Proving the ground-state spin of a seven-site cluster with 14 bonds as a site energy varies

The seven sites have one orbital each, and the 14 bonds are 1–2–…–7, 1–3, 1–4, 1–5, 1–6, 1–7, 2–5, 3–5 and 3–7. The Hamiltonian is H = −t Σ hᵢⱼ + Σ εᵢnᵢ + U Σ nᵢ↑nᵢ↓, where hᵢⱼ = Σσ (c†ᵢσ cⱼσ + h.c.) hops along a bond. Here t = 1 and U = 12, so energies are in units of t. The site energy εᵢ is −3 on site 1, and 0 elsewhere.

Let H(λ) be this Hamiltonian with the energy of site 1 raised by λ. E(S) is the finite model's lowest energy with five electrons and total spin S. Which spin is lowest at each point of 0.5 ≤ λ ≤ 3?

Lower bounds are rounded down (after a tiny safety margin that can shift even round values), intervals where the spin is proved are rounded inwards, and those that contain a crossing outwards. Percentages come from the printed intervals.

Values on a grid prove nothing in between, but each E is a minimum of functions linear in λ, and so is concave. It therefore lies above the chord through any two lower bounds, between their points, and below the straight line ⟨H(λ)⟩ of any one trial state, whose slope is that state's occupation of the shifted sites. The lower bounds below come from verified Cholesky factorizations (the numbers of multiplets are 490 for S = 1/2 and 224 for S = 3/2; 0.4 s in all), and the lines from the lowest state at each point, rounded upwards.

λ | E(1/2) ≥ | line above E(1/2) | E(3/2) ≥ | line above E(3/2) | other spins ≥
0.5 | −8.2342 | −8.6167 + 0.7652λ | −8.2744 | −8.6707 + 0.7928λ | −6.2860
1.5 | −7.5167 | −8.5202 + 0.6691λ | −7.5222 | −8.5853 + 0.7088λ | −5.3213
1.7 | −7.3848 | −8.4886 + 0.6494λ | −7.3823 | −8.5552 + 0.69λ | −5.1324
2 | −7.1945 | −8.4332 + 0.6195λ | −7.1797 | −8.501 + 0.6607λ | −4.8532
3 | −6.6254 | −8.1824 + 0.5191λ | −6.5705 | −8.2399 + 0.5566λ | −4.0001

The lines above E(1/2) from λ = 2 and 3 meet at λ ≈ 2.498, at a height of −6.8857. The nearest rival chord, under E(3/2), is at −6.8763 there and clears both ends too, so S = 1/2 on that whole interval. Between λ = 1.5 and 1.7, the chord under E(1/2) minus the line −8.5853 + 0.7088λ above E(3/2) goes from 0.0054 to −0.00446, which gives S = 3/2 from 1.5 up to 1.609. Between λ = 1.7 and 1.5, the chord under E(3/2) minus the line −8.4886 + 0.6494λ above E(1/2) goes from 0.00232 to −0.0077, which gives S = 1/2 from 1.7 down to 1.654. The points were chosen one at a time, each near the middle of a long stretch that was still open. Using every interval's chords and the lines from its two ends, they decide this much:

point added | proved | share of the range left open
0.5 and 3 | S = 3/2 on (0.5, 0.76); S = 1/2 on (2.67, 3) | 76%
2 | S = 3/2 on (0.5, 0.9); S = 1/2 on (1.87, 3) | 39%
1.5 | S = 3/2 on (0.5, 1.58); S = 1/2 on (1.78, 3) | 8.0%
1.7 | S = 3/2 on (0.5, 1.614); S = 1/2 on (1.654, 3) | 1.6%

The quartet and the doublet cross somewhere in 1.614 ≤ λ ≤ 1.654. At λ = 1.7 their lines' slopes are 0.69 and 0.6494, so raising λ favours the doublet.